Free energy of the spin-½ Heisenberg antiferromagnet in a field on the square lattice with two types of bond at T = 5

The infinite square lattice has sites A and B in each cell (x,y). With a bare letter meaning cell 0, the bonds of type 1 are the translates of A–A(0,1) and A–B; those of type 2 are the translates of A–B(−1,0) and B–B(0,1). Each site has Pauli matrices σ = (X, Y, Z), and H is the sum of σᵢ·σⱼ over bonds of type 1, (1/4) σᵢ·σⱼ over bonds of type 2 and −2 Zᵢ over sites. Bound f = −T ln tr e^(−H/T) per site.

Bounds are rounded outwards (lower ones down, upper ones up). Gaps and their scale Δ come from the printed numbers, and Δ is rounded up.

Cover the lattice with copies of a tile of N sites. The product of their Gibbs states gives Nf ≤ −T ln tr e^(−H_tile/T) + ⟨cut bonds⟩ (Gibbs–Bogoliubov).

The tile 1 = A, 2 = B has these levels, with Sᶻ = ΣZᵢ/2.
total spin 0: −3
total spin 1: 1
These are without the field, which adds −4 Sᶻ.
The trace is 2e^(3/5) + e^(−1/5) + e^(−1) ≈ 4.8308, and the cut bonds add 0.1359, so f ≤ −3.8695.

The tile 1 = A(0,−1), 2 = B(0,−1), 3 = A, 4 = B, repeated by (1,0) and (0,2), has these levels.
total spin 0: −27/4, 1/4
total spin 1: −15/4, −3/4, 5/4
total spin 2: 13/4
These are without the field, which adds −4 Sᶻ.
The trace is e^(1.55) + e^(1.35) + 2e^(0.95) + e^(3/4) + e^(0.55) + … ≈ 24.3295, and the cut bonds add 0.11556, so f ≤ −3.9607.

The tile 1 = A(0,−1), 2 = B(0,−1), 3 = A, 4 = B, 5 = A(0,1), 6 = B(0,1), repeated by (1,0) and (0,3), has these levels.
total spin 0: the characteristic polynomial has the factor 2E³ + 27E² + 63E − 12, and the levels are −10.422, −4, −3.254, 0.177, 1
total spin 1: −7.722, −6.007, −4.292, −3.153, −2.052, 0.170, 0.814, 2.490, 3.252
total spin 2: (−1 − √145)/4, (9 − √73)/4, 3/2, (−1 + √145)/4, (9 + √73)/4
total spin 3: 11/2
These are without the field, which adds −4 Sᶻ.
With them unrounded, the trace is e^(2.34) + e^(2.25) + e^(2.08) + e^(2.00) + e^(1.66) + … ≈ 122.86, and the cut bonds add 0.1357, so f ≤ −3.9865.

These are the bounds from the tiles found to keep the most squared coupling, with times that leave out that search.
N | bonds kept | f ≤ | time
2 | 1 of 4 | −3.8695 | 0.01 s
4 | 4 of 8 | −3.9607 | 0.01 s
6 | 7 of 12 | −3.9865 | 0.02 s
8 | 10 of 16 | −3.9998 | 0.04 s
10 | 13 of 20 | −4.0077 | 0.2 s
12 | 16 of 24 | −4.0130 | 3 s

Now order the sites by y, then x, then letter. Give each a shield, a few earlier sites, and let h be its bonds to earlier sites plus its field. By strong subadditivity, f is at least the mean over sites of ⟨h⟩ − T[S(site and shield) − S(shield)]. Each term alone is at least −T ln λmax(R), where R is e^(−h/T) traced over the site.
A has the earlier neighbours B(−1,0), A(0,−1), and R has eigenvalues 2.117, 2.149, 2.435, 2.562. Its shield then grows by B(0,−1), A(1,−1), A(−1,0).
B has the earlier neighbours A, B(0,−1), and R has eigenvalues 2.117, 2.149, 2.435, 2.562. Its shield then grows by A(1,−1), B(1,−1), A(2,−1).
So −(5/2) ln(2.562 × 2.562) gives f ≥ −4.71. The Markov entropy decomposition instead minimizes that mean over density matrices that agree wherever their images under H's symmetries overlap, with shields grown to k sites. Its gap to the best tiling's f ≤ −4.0130 is given relative to Δ = 0.592, the most that the best lower bound lets f lie below −T ln 2.
k | unknown averages | f ≥ | gap/Δ | time
2 | 22 | −4.0825 | 12% | 0.08 s
3 | 72 | −4.0582 | 7.6% | 0.1 s
4 | 270 | −4.0575 | 7.5% | 0.4 s
5 | 942 | −4.0572 | 7.5% | 3 s

These are some uncertified averages in the density matrices that attain those bounds.
average | k = 2 | k = 3 | k = 5
⟨XX⟩ on A, A(0,1) | −0.224 | −0.219 | −0.218
⟨ZZ⟩ on A, A(0,1) | −0.176 | −0.172 | −0.172
⟨XX⟩ on A, B | −0.219 | −0.214 | −0.213
⟨ZZ⟩ on A, B | −0.145 | −0.143 | −0.143
⟨XX⟩ on A, B(−1,0) | −0.110 | −0.052 | −0.047
⟨ZZ⟩ on A, B(−1,0) | −0.043 | 0.006 | 0.010
⟨XX⟩ on B, B(0,1) | −0.108 | −0.056 | −0.055
⟨ZZ⟩ on B, B(0,1) | −0.010 | 0.031 | 0.033
⟨Z⟩ on A | 0.188 | 0.190 | 0.190

For comparison, the high-temperature series −T ln 2 − (115/32)T⁻¹ + (255/64)T⁻² − (6899/3072)T⁻³ is no bound. It is set beside the bounds on f here.
T | k = 3 ≥ | tiles ≤ | series
20 | −14.034 | −14.023 | −14.033
10 | −7.256 | −7.235 | −7.253
5 | −4.059 | −4.013 | −4.043
5/2 | −2.756 | −2.638 | −2.677
5/4 | −2.447 | −2.167 | −2.341